Choosing moments to bound the energy of a 12-site piece of the triangular lattice in the Hubbard model

The sites, with one orbital each, lie on a triangular grid:

   1
 2   3   4   5   6   7
       8   9      10
            11  12

The 17 nearest-neighbour bonds are 1–2–…–7, 8–9, 11–12, 1–3, 3–8, 4–8, 4–9, 5–9, 6–10, 7–10, 9–11 and 10–12. The Hamiltonian is H = −Σ tᵢⱼhᵢⱼ + U Σ nᵢ↑nᵢ↓, where hᵢⱼ = Σσ (c†ᵢσ cⱼσ + h.c.) hops along a bond. The hopping tᵢⱼ is −0.5 on 6–7, and −1 on the other bonds, with U = 6.

E₀ is the lowest energy of this finite lattice model with 12 electrons. Which of 10 families of constraints raise a lower bound on it most?

Bounds are rounded outwards (lower ones down, upper ones up), and in the table of candidates, shares between 1.5% and 2% are rounded down. Unless stated otherwise, gaps and percentages come from the printed numbers.

The one-electron levels are −2.167, −1.855, −1.503, −1.052, −1, −0.753, −0.293, 0.411, 1.121, 1.728, 2.161 and 3.203, so 12 free electrons close a shell below a gap of 0.460, at a total of −16.66. With the interaction, the best determinant found, with Sᶻ = 1, gives E₀ ≤ −4.236, and a Lanczos vector of spin 0 over 853,776 determinants gives E₀ ≤ −5.512. Their difference, 1.276, serves as the correlation energy.

A ground state makes the matrix ⟨A†B⟩ positive semidefinite for A, B in any list of operators, and has ⟨A†(Σnᵢ − 12)⟩ = 0, so the least ⟨H⟩ under these conditions is a lower bound. The first list has 1, cᵢσ, nᵢ, nᵢ↑nᵢ↓, cᵢ↑cᵢ↓, the spins Sᵢ and their adjoints. Averaging over spin rotations and the symmetry (1↔2) leaves 413 unknown moments, and the bound is −16.112. No state has the optimal moments found. They make site 10 empty, single and double with probabilities p₀ = 0.000, p₁ = 1.000 and p₂ = 0.000, for which Cauchy–Schwarz limits √(⟨h₆,₁₀⟩² + ⟨h₇,₁₀⟩² + ⟨h₁₀,₁₂⟩²) to √(8p₁)(√p₀ + √p₂) = 0.00, yet they have √(0.993² + 1.094² + 1.138²) = 1.86.

At site 5 the equations of motion are
  [c₅↑, H] = c₄↑ + c₆↑ + c₉↑ + 6n₅↓c₅↑,
  [n₅↓c₅↑, H] = 6n₅↓c₅↑ + (n₅↓c₄↑ − S⁻₅c₄↓ + c†₄↓c₅↑c₅↓) + (n₅↓c₆↑ − S⁻₅c₆↓ + c†₆↓c₅↑c₅↓) + (n₅↓c₉↑ − S⁻₅c₉↓ + c†₉↓c₅↑c₅↓).
They suggest some of these 10 candidates, each taken together with adjoints, spin-rotated images and i ↔ j:
- Hubbard operators: nᵢ↓cᵢ↑ on the 12 sites
- bond hops: c†ᵢσ cⱼσ′ on the 17 bonds
- spin-dressed electrons: Sᶻᵢcⱼ↑ + S⁻ᵢcⱼ↓ on the 17 bonds
- pair-dressed holes: c†ⱼ↓cᵢ↑cᵢ↓ on the 17 bonds
- electron triples: cᵢ↑cᵢ↓cⱼ↑ on the 17 bonds
- spin-dressed Hubbard operators: Sᶻᵢ(nⱼ↓ − ½)cⱼ↑ + S⁻ᵢ(nⱼ↑ − ½)cⱼ↓ on the 17 bonds
- distant spin dressings: Sᶻᵢcₖ↑ + S⁻ᵢcₖ↓ on the 18 pairs i, k two bonds apart
- distant pairs: cᵢσ cₖσ′ on the 18 pairs i, k two bonds apart
- two-site density matrices: ρ ⪰ 0 on the 17 bonds
- three-site density matrices: ρ ⪰ 0 on the 25 connected triples

Each round tries every candidate left. The table gives the share of the remaining gap that it closes, and the best is kept. A row ends when its family is kept, and too large means over 3500 moments. Nothing tried in round 5 reaches 2%, so we stop there. Figures for sets whose bounds aren't printed use unrounded values.

candidate | round 1 | round 2 | round 3 | round 4 | round 5
Hubbard operators | 79% | 14% | 19% | 39%
bond hops | 80%
spin-dressed electrons | 0% | 23% | 27%
pair-dressed holes | 45% | 3% | 0% | too large | too large
electron triples | 0% | 9% | 5% | 4% | too large
spin-dressed Hubbard operators | 0% | 0% | 1.7% | too large | too large
distant spin dressings | 0% | 1% | 1% | too large | too large
distant pairs | 5% | 2% | 0.3% | 0.1% | too large
two-site density matrices | 41% | 5% | 0% | 0% | 0%
three-site density matrices | 77% | 41%

round | added | moments | largest block | seconds for the kept set | E₀ ≥ | gap/correlation energy
1 | bond hops | 1274 | 53 | 1.5 | −7.668 | 169%
2 | three-site density matrices | 2658 | 53 | 9.7 | −6.781 | 99%
3 | spin-dressed electrons | 3169 | 53 | 15 | −6.436 | 72%
4 | Hubbard operators | 3424 | 53 | 16 | −6.072 | 44%

The spin-dressed electrons work together with the bond hops: they raise the bound by under 0.001 in round 1, but by 0.490 in round 2. Once the bond hops are in, the gain from Hubbard operators falls from 8.350 to 0.312. Leaving one family out of the final set multiplies its gap by 1.02 (bond hops), 1.28 (three-site density matrices), 1.85 (spin-dressed electrons) and 1.65 (Hubbard operators).

Here are some uncertified moments of the optima found, beside the symmetry-averaged trial state's. Some spin correlations are left out.

moment | round 1 | round 2 | round 4 | trial state
⟨n₁⟩ | 1.009 | 1.008 | 1.011 | 1.024
⟨n₃⟩ | 1.037 | 1.039 | 1.013 | 0.998
⟨n₄⟩ | 1.020 | 1.003 | 1.002 | 0.970
⟨n₅⟩ | 0.990 | 0.988 | 0.994 | 0.995
⟨n₆⟩ | 0.988 | 0.988 | 0.992 | 0.989
⟨n₇⟩ | 0.994 | 0.993 | 0.993 | 1.001
⟨n₈⟩ | 0.998 | 0.992 | 0.995 | 0.967
⟨n₁↑n₁↓⟩ | 0.060 | 0.060 | 0.061 | 0.068
⟨n₃↑n₃↓⟩ | 0.100 | 0.114 | 0.092 | 0.075
⟨n₄↑n₄↓⟩ | 0.078 | 0.080 | 0.084 | 0.052
⟨n₅↑n₅↓⟩ | 0.071 | 0.080 | 0.077 | 0.069
⟨n₆↑n₆↓⟩ | 0.054 | 0.063 | 0.062 | 0.058
⟨n₇↑n₇↓⟩ | 0.035 | 0.034 | 0.033 | 0.039
⟨n₈↑n₈↓⟩ | 0.062 | 0.067 | 0.064 | 0.035
⟨h₁₂⟩ | −0.790 | −0.595 | −0.817 | −1.112
⟨h₁₃⟩ | −0.684 | −0.656 | −0.518 | −0.333
⟨h₃₄⟩ | −0.786 | −0.767 | −0.729 | −0.877
⟨h₃₈⟩ | −0.731 | −0.805 | −0.701 | −0.561
⟨h₄₅⟩ | −0.782 | −0.763 | −0.691 | −0.371
⟨h₄₈⟩ | −0.572 | −0.394 | −0.441 | −0.118
⟨h₄₉⟩ | −0.483 | −0.491 | −0.435 | −0.456
⟨S₁·S₂⟩ | – | −0.202 | −0.389 | −0.643
⟨S₁·S₃⟩ | – | −0.217 | −0.128 | −0.006
⟨S₃·S₄⟩ | – | −0.260 | −0.278 | −0.479
⟨S₃·S₈⟩ | – | −0.311 | −0.283 | −0.257
⟨S₄·S₅⟩ | – | −0.257 | −0.219 | −0.042
⟨S₄·S₈⟩ | – | −0.008 | −0.045 | 0.157

With the multipliers checked in interval arithmetic, the families kept give −6.072 ≤ E₀ ≤ −5.512. For other values of U, here is the bracket with the first list and Hubbard operators, and the share of it that one more family closes. Families that would need 1800 moments or more in the original model are left out.

U | −8 | −2 | 1 | 2 | 4 | 8 | 16
E₀ ≤ | −52.861 | −23.728 | −13.749 | −11.249 | −7.579 | −4.304 | −2.256
E₀ ≥ | −54.505 | −24.339 | −14.052 | −12.197 | −9.560 | −6.476 | −3.770
bond hops | 6% | 10% | 16% | 22% | 19% | 18% | 17%
spin-dressed electrons | 19% | 36% | 69% | 67% | 63% | 70% | 77%
pair-dressed holes | 25% | 22% | 13% | 12% | 10% | 8% | 5%
electron triples | 0% | 0% | 0% | 0% | 0% | 0% | 0%
spin-dressed Hubbard operators | 18% | 16% | 13% | 17% | 22% | 40% | 68%
distant spin dressings | 2% | 11% | 26% | 15% | 12% | 11% | 7%
distant pairs | 0% | 0% | 0% | 0% | 0% | 0% | 0%
two-site density matrices | 8% | 3% | 3% | 8% | 8% | 9% | 12%